Tangent bounds for a 2D quantum dot with 4 electrons (2 up, 2 down) at coupling 2

In the 2D continuum and in oscillator units, 4 electrons (2 up, 2 down) have H = Σ (pᵢ² + rᵢ²)/2 + Σ 2/rᵢⱼ, with six pairs. Bound the lowest energy E.

Final and intermediate bounds are rounded outwards (lower ones down, upper ones up), with their coefficients rounded in the safe direction. Gaps come from the printed bounds.

1. No repulsion. The shells hold 1, 1 up and 1, 1 down, with two quanta in all, so E ≥ 2 + 4 = 6.

2. One tangent. 1/r is convex in r², so 1/r ≥ 3/(2d) − r²/(2d³) for any d > 0, which leaves a solvable oscillator. The sum of rᵢⱼ² is the particle number times the sum of squared distances from the centre of mass, so only the relative modes soften, to a frequency Ω. Here Ω² = 1 − 8/d³ and the constant is 18/d. Filling shells, the relative modes give at least 5Ω. At and near the optimized d:
d = 2.1: Ω = √(1 − 8/2.1³) ≥ 0.3690 and E ≥ 1 + 5·0.3690 + 18/2.1 ≥ 11.416
d = 2.34: Ω = √(1 − 8/2.34³) ≥ 0.6128 and E ≥ 1 + 5·0.6128 + 18/2.34 ≥ 11.756
d = 2.9: Ω = √(1 − 8/2.9³) ≥ 0.8197 and E ≥ 1 + 5·0.8197 + 18/2.9 ≥ 11.305

3. A tangent for each kind of pair. Take d = 2.24 for the four ↑↓ pairs, 2.5 for the one ↑↑ pair and 2.5 for the one ↓↓ pair.
The ↑ and ↓ clouds oscillate against each other at √(1 − 8/2.24³) ≥ 0.5368.
Within ↑ there are at least 2 quanta with zero-point motion, at √(1 − 4/2.5³ − 4/2.24³) ≥ 0.6229.
Within ↓ there are at least 2 quanta with zero-point motion, at √(1 − 4/2.5³ − 4/2.24³) ≥ 0.6229.
E ≥ 1 + 0.5368 + 2·0.6229 + 2·0.6229 + 12/2.24 + 3/2.5 + 3/2.5 ≥ 11.785.

4. A determinant. Fill the unit oscillator's orbitals, labelled by right and left circular quanta: (0,0) (1,0) for both spins. The pair distribution follows from the form factors ⟨a|e^(ik·r)|b⟩, quoted without e^(−x/2), where x = k²/2. Each mode contributes the Laguerre polynomial Lₙ(y) on the diagonal, and the squared modulus (m!/n!)y^(n−m)[Lₘ^(n−m)(y)]² between m < n quanta, with y = x/2. The squared form factors between different orbitals are x/2 for (0,0)(1,0).
The diagonal form factors sum to 4 − x, whose square is 16 − 8x + x².
Exchange removes the sum of all squared moduli, 2 + x²/4 (each spin).
Halving the rest, Σ⟨e^(ik·rᵢⱼ)⟩ = (6 − 4x + x²/4)e^(−x). By Fourier transformation, xʲe^(−x) adds to ⟨rˢ⟩ the Gaussian's value times (−s/2)(1 − s/2)…(j − 1 − s/2).
In Σ⟨1/rᵢⱼ⟩ the powers of x count as 1, 1/2, 3/4 times √(π/2), which gives (6 − 2 + 3/16)·√(π/2) ≤ 5.2483.
No particle can lose a quantum, so the centre of mass is in its ground state, and the relative motion has the oscillator energy 2 + 3 = 5, half of it kinetic.

5. The upper bound. Stretching only the relative coordinates by t gives ⟨H⟩ ≤ 1 + 5/(2t²) + 5t²/2 + 10.497/t. At t = 1.4, E ≤ 14.674.

Result: 11.785 ≤ E ≤ 14.674. Relative to the trial energy's rise above step 1, 8.674, the gaps are 33.6% (one tangent) and 33.3% (tangents by spin). The trial state's pairs have an rms distance of 1.4·√(4·5/6) ≈ 2.56 and a mean 1/r of 0.625, where step 2's tangent at d = 2.34 credits them with 0.385.

The single tangent and the same determinant at other couplings, with gaps relative to the upper bound's rise above 6:
Coupling 0.4: 7.2739 ≤ 1 + 5·√(1 − 1.6/1.94³) + 3.6/1.94 ≤ E ≤ 1 + (5/2)(1.1² + 1/1.1²) + 2.09932/1.1 ≤ 7.9996, a gap of 36.3%
Coupling 1.2: 9.618 ≤ 1 + 5·√(1 − 4.8/2.15³) + 10.8/2.15 ≤ E ≤ 1 + (5/2)(1.27² + 1/1.27²) + 6.29796/1.27 ≤ 11.542, a gap of 34.7%
Coupling 3: 14.216 ≤ 1 + 5·√(1 − 12/2.54³) + 27/2.54 ≤ E ≤ 1 + (5/2)(1.56² + 1/1.56²) + 15.7449/1.56 ≤ 18.205, a gap of 32.7%
Coupling 5: 18.638 ≤ 1 + 5·√(1 − 20/2.9³) + 45/2.9 ≤ E ≤ 1 + (5/2)(1.8² + 1/1.8²) + 26.2415/1.8 ≤ 24.451, a gap of 31.5%
Coupling 10: 28.00 ≤ 1 + 5·√(1 − 40/3.5³) + 90/3.5 ≤ E ≤ 1 + (5/2)(2.2² + 1/2.2²) + 52.483/2.2 ≤ 37.48, a gap of 30.1%

Second case. 4 electrons (2 up, 2 down) have H = Σ (pᵢ² + rᵢ²)/2 + Σ 1/(4rᵢⱼ), with six pairs.

1. No repulsion. As in the last case.

2. One tangent. Here Ω² = 1 − 1/d³ and the constant is 2.25/d. Filling shells, the relative modes give at least 5Ω. At and near the optimized d:
d = 1.7: Ω = √(1 − 1/1.7³) ≥ 0.8924 and E ≥ 1 + 5·0.8924 + 2.25/1.7 ≥ 6.7855
d = 1.9: Ω = √(1 − 1/1.9³) ≥ 0.9242 and E ≥ 1 + 5·0.9242 + 2.25/1.9 ≥ 6.8052
d = 2.4: Ω = √(1 − 1/2.4³) ≥ 0.9631 and E ≥ 1 + 5·0.9631 + 2.25/2.4 = 6.753

3. A tangent for each kind of pair. Take d = 1.8 for the four ↑↓ pairs, 2.1 for the one ↑↑ pair and 2.1 for the one ↓↓ pair.
The ↑ and ↓ clouds oscillate against each other at √(1 − 1/1.8³) ≥ 0.9102.
Within ↑ there are at least 2 quanta with zero-point motion, at √(1 − 0.5/2.1³ − 0.5/1.8³) ≥ 0.9275.
Within ↓ there are at least 2 quanta with zero-point motion, at √(1 − 0.5/2.1³ − 0.5/1.8³) ≥ 0.9275.
E ≥ 1 + 0.9102 + 2·0.9275 + 2·0.9275 + 1.5/1.8 + 0.375/2.1 + 0.375/2.1 ≥ 6.8106.

4. A determinant. As in the last case.

5. The upper bound. Stretching only the relative coordinates by t gives ⟨H⟩ ≤ 1 + 5/(2t²) + 5t²/2 + 1.3121/t. At t = 1.063, E ≤ 7.2718.

Result: 6.8106 ≤ E ≤ 7.2718. Relative to the trial energy's rise above step 1, 1.2718, the gaps are 36.7% (one tangent) and 36.3% (tangents by spin). The trial state's pairs have an rms distance of 1.063·√(4·5/6) ≈ 1.94 and a mean 1/r of 0.823, where step 2's tangent at d = 1.9 credits them with 0.515.

The single tangent and the same determinant at other couplings, with gaps relative to the upper bound's rise above 6:
Coupling 0.05: 6.16364 ≤ 1 + 5·√(1 − 0.2/1.84³) + 0.45/1.84 ≤ E ≤ 1 + (5/2)(1.013² + 1/1.013²) + 0.262415/1.013 ≤ 6.26072, a gap of 37.2%
Coupling 0.15: 6.4870 ≤ 1 + 5·√(1 − 0.6/1.87³) + 1.35/1.87 ≤ E ≤ 1 + (5/2)(1.04² + 1/1.04²) + 0.787245/1.04 ≤ 6.7724, a gap of 36.9%
Coupling 0.375: 7.1965 ≤ 1 + 5·√(1 − 1.5/1.93³) + 3.375/1.93 ≤ E ≤ 1 + (5/2)(1.1² + 1/1.1²) + 1.9681125/1.1 ≤ 7.8804, a gap of 36.4%
Coupling 0.625: 7.9582 ≤ 1 + 5·√(1 − 2.5/2³) + 5.625/2 ≤ E ≤ 1 + (5/2)(1.15² + 1/1.15²) + 3.2801875/1.15 ≤ 9.0490, a gap of 35.8%
Coupling 1.25: 9.757 ≤ 1 + 5·√(1 − 5/2.16³) + 11.25/2.16 ≤ E ≤ 1 + (5/2)(1.28² + 1/1.28²) + 6.560375/1.28 ≤ 11.748, a gap of 34.6%